Thermal magnetization of the spin-½ transverse-field Ising antiferromagnet on the dual bow-tie lattice with two types of bond at T = 6

The infinite dual bow-tie lattice has sites A, B and C in each cell (x,y). With a bare letter meaning cell 0, the bonds of type 1 are the translates of A–B, A–B(1,0) and A–C(0,−1); those of type 2 are the translates of B–C and B–C(−1,0). Each site has Pauli matrices X, Y, Z, and H is the sum of XᵢXⱼ over bonds of type 1, (1/4) XᵢXⱼ over bonds of type 2 and −4 Zᵢ over sites. Bound ⟨Z₁⟩, where spin 1 is on A, in any equilibrium state at temperature T = 6 that has all of H's symmetries.

Bounds are rounded outwards (lower ones down, upper ones up), unless marked "about". Gaps come from the printed numbers.

In equilibrium no local operator a can lower the free energy, which gives the energy–entropy balance ⟨a†[H,a]⟩/T ≥ ⟨a†a⟩ ln(⟨a†a⟩/⟨aa†⟩). The right side is convex, and so at least its tangent (1 + t)⟨a†a⟩ − c⟨aa†⟩ whenever c ≥ eᵗ.

Number the nearby sites 2 = B, 3 = B(1,0), 4 = C(0,−1), 5 = A(−1,0), 6 = C, 7 = C(−1,0). Then [H, X₁] = −8iY₁ and [H, Z₁] = −2iY₁X₂ − 2iY₁X₃ − 2iY₁X₄, and so on. Symmetry, with complex conjugation, reduces the averages needed below to m₁ = ⟨Z₁⟩, m₂ = ⟨X₁X₂⟩ and m₃ = ⟨X₁X₄⟩. Each inequality is scaled to whole numbers.

For a lower bound:
a = X₁ + iY₁ has ⟨a†a⟩ = 2 − 2m₁, ⟨aa†⟩ = 2 + 2m₁ and ⟨a†[H,a]⟩ = −16 + 16m₁ − 4m₂ − 2m₃, and with t = −1/2, c = 5/8 gives −29 + 59m₁ − 8m₂ − 4m₃ ≥ 0.
As no m exceeds 1 in size, m₁ ≥ 17/59, about 0.288.

For an upper bound:
a = X₁ − iY₁ has ⟨a†a⟩ = 2 + 2m₁, ⟨aa†⟩ = 2 − 2m₁ and ⟨a†[H,a]⟩ = 16 + 16m₁ − 4m₂ − 2m₃, and with t = 3/2, c = 9/2 gives 20 − 34m₁ − 2m₂ − m₃ ≥ 0.
As no m exceeds 1 in size, m₁ ≤ 23/34, about 0.676.

Imposing this for every a on k connected sites, at 12 equally spaced t up to ±1.375, with stationarity and positive density matrices on k + 1 sites, is a semidefinite program. Gaps are relative to the last interval's midpoint, 0.569.
k | shapes of k sites | unknown averages | m₁ ≥ | m₁ ≤ | gap | time
1 | 3 | 12 | 0.363 | 0.654 | 51% | 0.2 s
2 | 3 | 81 | 0.529 | 0.594 | 11% | 0.4 s
3 | 8 | 625 | 0.548 | 0.589 | 7.2% | 17 s

At k = 3, the range is [−0.993, 0.993] without the balance inequalities, [0.548, 0.978] with only the negative t, [0.381, 0.589] with only the positive t, and [0.546, 0.596] with four t up to ±1.125. Leaving out stationarity gives [0.533, 0.592]. At other temperatures, with the t spaced to suit, it is [0.162, 0.167] at T = 24, [0.312, 0.326] at T = 12, [0.792, 0.866] at T = 3 and [0.913, 0.979] at T = 3/2.